Weighted clusters for the spin-1/2 Heisenberg model in a field on the body-centred cubic lattice, h = 1.5

Spins 1/2 sit on the infinite body-centred cubic lattice. Its 3D cell has one site (A), and A(1,0,0) is A shifted by (1,0,0) cells. Each cell's four bonds are equivalent, with J = 1: A–A(1,0,0), A–A(0,1,0), A–A(0,0,1), A–A(1,1,1).
H = Σ J Sᵢ·Sⱼ − h Σ Sᶻᵢ counts each bond once, with h = 1.5 and ħ = 1. Bound the ground-state energy per site, e.

Bounds are rounded outwards (lower ones down, upper ones up), and a tiny safety margin can shift even round values. Gaps and percentages come from the printed numbers.

Let c be the mean of ⟨S·S⟩ over the bonds and m that of ⟨Sᶻ⟩ over the sites. Then e = 4c − 1.5 m. Let each bond take the field 0.1875 |J| from each end. One bond splits by its total Sᶻ, with levels −0.75, 0.25, 0.0625, 0.4375. Term by term, e ≥ −4 × 0.75 = −3.0000.

Any state bounds e from above. These repeat a unit along the given cell vectors, perhaps with commuting or disjoint gates on top, so that interval arithmetic can evaluate them on the infinite lattice.
optimized unit | repeated by | e ≤
two unentangled spins | (1,1,0) (1,0,1) (0,1,1) | −1.0703
two spins with 8 commuting gates exp(−iθSᶻSᶻ), one a bond, in local axes | (1,1,0) (1,0,1) (0,1,1) | −1.1933
one 16-site cluster | (2,2,0) (2,0,2) (0,2,2) | −1.1350
one 16-site cluster joined by four 4-site gates | (2,2,0) (2,0,2) (0,2,2) | −1.1671

For Anderson's cluster bound, spread one cell's total couplings, 4 for c and −1.5 for m, over the matching terms in a cluster, to make an operator W. Averaged over its symmetry copies, ⟨W⟩ = e in the ground state, so e ≥ λ for its lowest eigenvalue λ. The weights can be tuned, and other terms added with weights that cancel over equivalent places, since neither changes that average. These are six of 43 clusters tried with tuned weights, each the best trade-off of bound and simplicity in its size range, except V, picked as a weaker contrast:
I, A with four of its eight neighbours: A, A(−1,0,0), A(0,−1,0), A(0,0,−1), A(1,1,1)
II, A with six of its eight neighbours: A, A(0,−1,0), A(0,0,−1), A(1,1,1), A(0,1,0), A(0,0,1), A(−1,−1,−1)
III, A with its eight neighbours: A, A(1,0,0), A(−1,0,0), A(0,1,0), A(0,−1,0), A(0,0,1), A(0,0,−1), A(1,1,1), A(−1,−1,−1)
IV, A with its eight neighbours and three further sites: A, A(−1,0,0), A(1,0,0), A(0,−1,0), A(0,0,−1), A(1,1,1), A(0,1,0), A(0,0,1), A(−1,−1,−1), A(−1,−1,0), A(−1,0,−1), A(0,1,1)
V, a bond with eight of its 14 neighbours and two further sites: A, A(1,0,0), A(−1,0,0), A(2,0,0), A(−2,0,0), A(3,0,0), A(0,−1,0), A(0,0,−1), A(1,1,0), A(1,0,1), A(0,−1,−1), A(1,1,1)
VI, A with its eight neighbours and four further sites: A, A(−1,0,0), A(1,0,0), A(0,−1,0), A(0,0,−1), A(1,1,1), A(0,1,0), A(0,0,1), A(−1,−1,−1), A(−1,−1,0), A(−1,0,−1), A(0,1,1), A(2,0,0)

The table has certified lower bounds on e, with the number of free weights in brackets. The gap is from a row's best bound to the best trial state's energy, relative to that energy's magnitude, 1.1933.
cluster | sites | bonds | equal weights | tuned weights | added pair terms | added three-site terms | gap | seconds
I | 5 | 4 | −1.9501 | −1.5554 (1) | none free | none free | 30% | 0.2
II | 7 | 6 | −1.8691 | −1.3934 (1) | none free | none free | 17% | 1
III | 9 | 8 | −1.8334 | −1.3120 (1) | none free | none free | 9.9% | 3
IV | 12 | 20 | −1.6052 | −1.3101 (11) | −1.3008 (43) | −1.2901 (211)* | 8.1% | 49
V | 12 | 17 | −1.5923 | −1.4321 (7) | −1.4089 (23) | −1.3923 (65) | 17% | 37
VI | 13 | 21 | −1.5787 | −1.3087 (13) | −1.3002 (51) | not run | 9.0% | 14
A * marks a search that stopped early. On IV, tuned weights close 72% of the gap from −1.6052, added pair terms 2.3% and added three-site terms 2.6%. The 9 sites of III beat the 12 of V by 0.0803.

Number the sites of III from 1 to 9. Each row's terms share its weight evenly.
for | terms | equal weight | mean in a ground state of that W | tuned weight
c | 1–2, 1–3, 1–4, 1–5, 1–6, 1–7, 1–8, 1–9 | 4 | −0.312 | 4
m | 1 | −1/6 | −0.389 | −0.83
m | 2, 3, 4, 5, 6, 7, 8, 9 | −4/3 | 0.486 | −0.67
Equal weights let m be −0.389 on site 1 but 0.486 on the equivalent site 2. Tuning gives these two terms the weights −0.83 and −0.084, and both means become 0.082 in a mixture of the tuned W's lowest states. For total Sᶻ = −3/2, −1/2, 1/2, 3/2, 5/2, W's lowest levels are −1.2973, −1.3071, −1.3121, −1.3113, −1.3031, and no other sector goes below the least of them. With these rounded weights, interval Cholesky factorization proves W ≥ −1.3122, so e ≥ −1.3122. The table's −1.3120 comes from a separate certificate, with the weights tuned to seven decimals.

The best lower bound is the table's entry for IV with added three-site terms, whose certificate isn't printed. So −1.2901 ≤ e ≤ −1.1933, which is 0.1230 to 0.2198 below the unentangled state's −1.0703. Diagonalizing 16 sites with periods (2,2,0) (2,0,2) (0,2,2) gives an uncertified −1.2812.
uncertified mean | optimum of cluster IV | best trial state | difference × coefficient in e
c | −0.2967 | −0.2678 | 0.1156
m | 0.0682 | 0.0814 | −0.0198
The last column adds up to 0.0958, which differs from cluster IV's gap of 0.0968 as its optimum's means are only approximate.

Retuning cluster IV, without added terms, at other values of h gives these bounds, beside its uncertified means:
h | e ≥ | c | m
0 | −1.2501 | −0.31 | 0.00
0.5 | −1.2566 | −0.31 | 0.03
1 | −1.2763 | −0.31 | 0.05
2 | −1.3562 | −0.29 | 0.11
2.5 | −1.4160 | −0.27 | 0.14
3.5 | −1.5777 | −0.23 | 0.18
Used as a trial state at another h, the original ground state has energy e + (−m)(h − 1.5), which can't be below that row's bound. Since e ≤ −1.1933, h = 3.5 gives m ≤ (−1.5777 + 1.1933)/(−2) ≤ 0.193 and h = 0 gives m ≥ (−1.2501 + 1.1933)/1.5 ≥ −0.038.